First hole band in a continuum model of twisted bilayer WSe₂ at 3.7°, with a 5 meV bias

Take a moiré period of 5.1 nm and a mass of 0.43 mₑ, rounded so that a wave p = (h, j), in reciprocal vectors 60° apart, costs 179|p|² = 179(h² + hj + j²) meV. Summing over g = (1, 0), (−1, 1), (0, −1), and with illustrative couplings, one valley's holes see −10 Σ cos(g·r + 75°) + 2.5 in layer 1 and −10 Σ cos(g·r − 75°) − 2.5 in layer 2. Tunnelling out of layer 2 multiplies by −13 Σ exp(iq·r), over q = (−1/3, −1/3), (2/3, −1/3), (−1/3, 2/3). Bloch vector k has p = k + G + K in layer 1 and k + G − K in layer 2, with K = (1/3, 1/3). G is any reciprocal vector. With bands E₁(k) ≤ E₂(k) ≤ …, bound the first one's width W and the gap Δ = min E₂ − max E₁, and test whether the band is topological.

Bounds not marked as approximate are rounded outwards (lower ones down, upper ones up), scaled squared distances up and margins down. Percentages and bounds on W and Δ come from the printed numbers.

The potential is at least −23.8 and the tunnelling at most 39 in norm, so H ≥ 179|p|² − 62.8. Using that on the waves beyond a cutoff, in the Schur complement, gives a lower matrix to set against Ritz's. At Γ and ±K, combine each wave with its turns by 120°, which takes (1, 0) to (−1, 1), and by 240°, weighted by 1, ωᵐ and ω²ᵐ, with ω = exp(2πi/3). H conserves this rotation index m, and the waves with |p|² ≤ 1/3 give these small matrices:

k | m | layer: diagonal entry | size of coupling | lowest level ≤ | with more waves
Γ | 0 | 1: 179/3 + 2.5 − 10 cos 75° ≈ 59.58; 2: 179/3 − 2.5 − 10 cos 75° ≈ 54.58 | 26 | 31.0 | [29.6, 29.7]
Γ | 1 | 1: 179/3 + 2.5 − 10 cos 195° ≈ 71.83; 2: 179/3 − 2.5 − 10 cos 195° ≈ 66.83 | 13 | 56.1 | [53.2, 53.3]
Γ | 2 | 1: 179/3 + 2.5 − 10 cos 315° ≈ 55.10; 2: 179/3 − 2.5 − 10 cos 315° ≈ 50.10 | 13 | 39.4 | [39.0, 39.1]
K | 0 | 1: 179/3 + 2.5 − 10 cos 75° ≈ 59.58; 2: −2.5 | 13√3 | −9.8 | [−10.9, −10.8]
K | 1 | 1: 179/3 + 2.5 − 10 cos 315° ≈ 55.10 | – | 55.1 | [52.1, 52.2]
K | 2 | 1: 179/3 + 2.5 − 10 cos 195° ≈ 71.83 | – | 71.9 | [67.6, 67.7]
−K | 0 | 1: 2.5; 2: 179/3 − 2.5 − 10 cos 75° ≈ 54.58 | 13√3 | −5.8 | [−7.0, −6.9]
−K | 1 | 2: 179/3 − 2.5 − 10 cos 315° ≈ 50.10 | – | 50.1 | [47.3, 47.4]
−K | 2 | 2: 179/3 − 2.5 − 10 cos 195° ≈ 66.83 | – | 66.9 | [62.9, 63.0]

In the whole zone |k| ≤ 1/√3, and one lower matrix serves for all levels below 54 if the omitted waves lie higher:

waves | omitted waves at least | upper − lower for E₁ and E₂ at the corners
24 | 179(√(13/3) − 1/√3)² − 62.8 ≈ 342 | up to about 0.069
42 | 179(√(19/3) − 1/√3)² − 62.8 ≈ 610 | up to about 0.00024

The rotations and a mirror with complex conjugation leave 1/6 of the zone, a triangle with corners Γ = (0, 0), K′ = (2/3, −1/3) and K = (1/3, 1/3) (K′ is equivalent to −K). Cut it into cells, and let μ ≤ E₁ be the lower matrix's least eigenvalue. For any point c, μ − 179|k − c|² is concave in k, so its least value at the corners bounds the whole cell. With rounded entries, four triangles give E₁ ≥ −15.8:

corners | μ there | c | 179 × squared distance to c | least difference
Γ, (1/3, −1/6), (1/6, 1/6) | 29.6, 4.4, 1.5 | (0.23, 0.03) | 10.9, 5.2, 2.6 | −1.1
(1/6, 1/6), (1/3, −1/6), K | 1.5, 4.4, −10.9 | (0.33, 0.17) | 4.9, 20.1, 4.9 | −15.8
(1/3, −1/6), (1/2, 0), K | 4.4, −3.0, −10.9 | (0.33, 0.17) | 20.1, 5.2, 4.9 | −15.8
(1/3, −1/6), K′, (1/2, 0) | 4.4, −7.0, −3.0 | (0.61, −0.21) | 11.9, 2.1, 6.0 | −9.1

From above, freeze each cell's lowest state at its centre. Its energy is convex in k, so the corners prove E₁ ≤ 35.5:

corners | frozen state's energy there
Γ, (1/6, −1/12), (1/6, 1/6) | 35.5, 23.4, 6.5
(1/6, −1/12), (1/3, −1/6), (1/6, 1/6) | 20.1, 10.2, 12.6
(1/6, 1/6), (1/3, −1/6), K | 2.4, 24.5, −7.0
(1/3, −1/6), K′, K | 9.0, 6.2, 20.1

E₂ is bounded from below like E₁, after adding to the lower matrix a large multiple of the projector on the centre's lowest state, which has rank one. Conversely, E₁ ≤ −10.854 at K, E₁ ≥ 29.669 at Γ and E₂ ≤ 23.112 at about (0.510, −0.020), found by the bisection below, so Δ ≤ −6.557 and W ≥ 40.523. The slack is the distance to that, as a share of it. Now bisect the worst cell repeatedly, each half keeping its parent's bound if that is better. Here the corner values and distances aren't rounded.

triangles, at most | min E₁ ≥ | max E₁ ≤ | min E₂ ≥ | W ≤ | slack | time
4 | −15.8 | 35.5 | 18.3 | 51.3 | 27% | 94 ms
16 | −10.861 | 29.677 | 22.149 | 40.538 | 0.037% | 0.4 s
64 | −10.861 | 29.677 | 23.110 | 40.538 | 0.037% | 0.9 s

So 40.523 ≤ W ≤ 40.538 and −6.567 ≤ Δ ≤ −6.557 meV. The bands overlap in energy, so these bounds don't show that band 1 is separate, or decide its Chern number.

As the bias (half of which is added to layer 1, and half taken from the last layer) varies from its 5 meV, these are the lowest state's m and the least margin by which it lies below the next:

bias | Γ | K | −K
0 | 0, by 9.4 | 0, by 58 | 0, by 58
5 | 0, by 9.3 | 0, by 62 | 0, by 54
15 | 0, by 8.4 | 0, by 71 | 0, by 45
40 | 0, by 4.9 | 0, by 94 | 0, by 27
80 | 0, by 1.3 | 0, by 130 | 0, by 9.0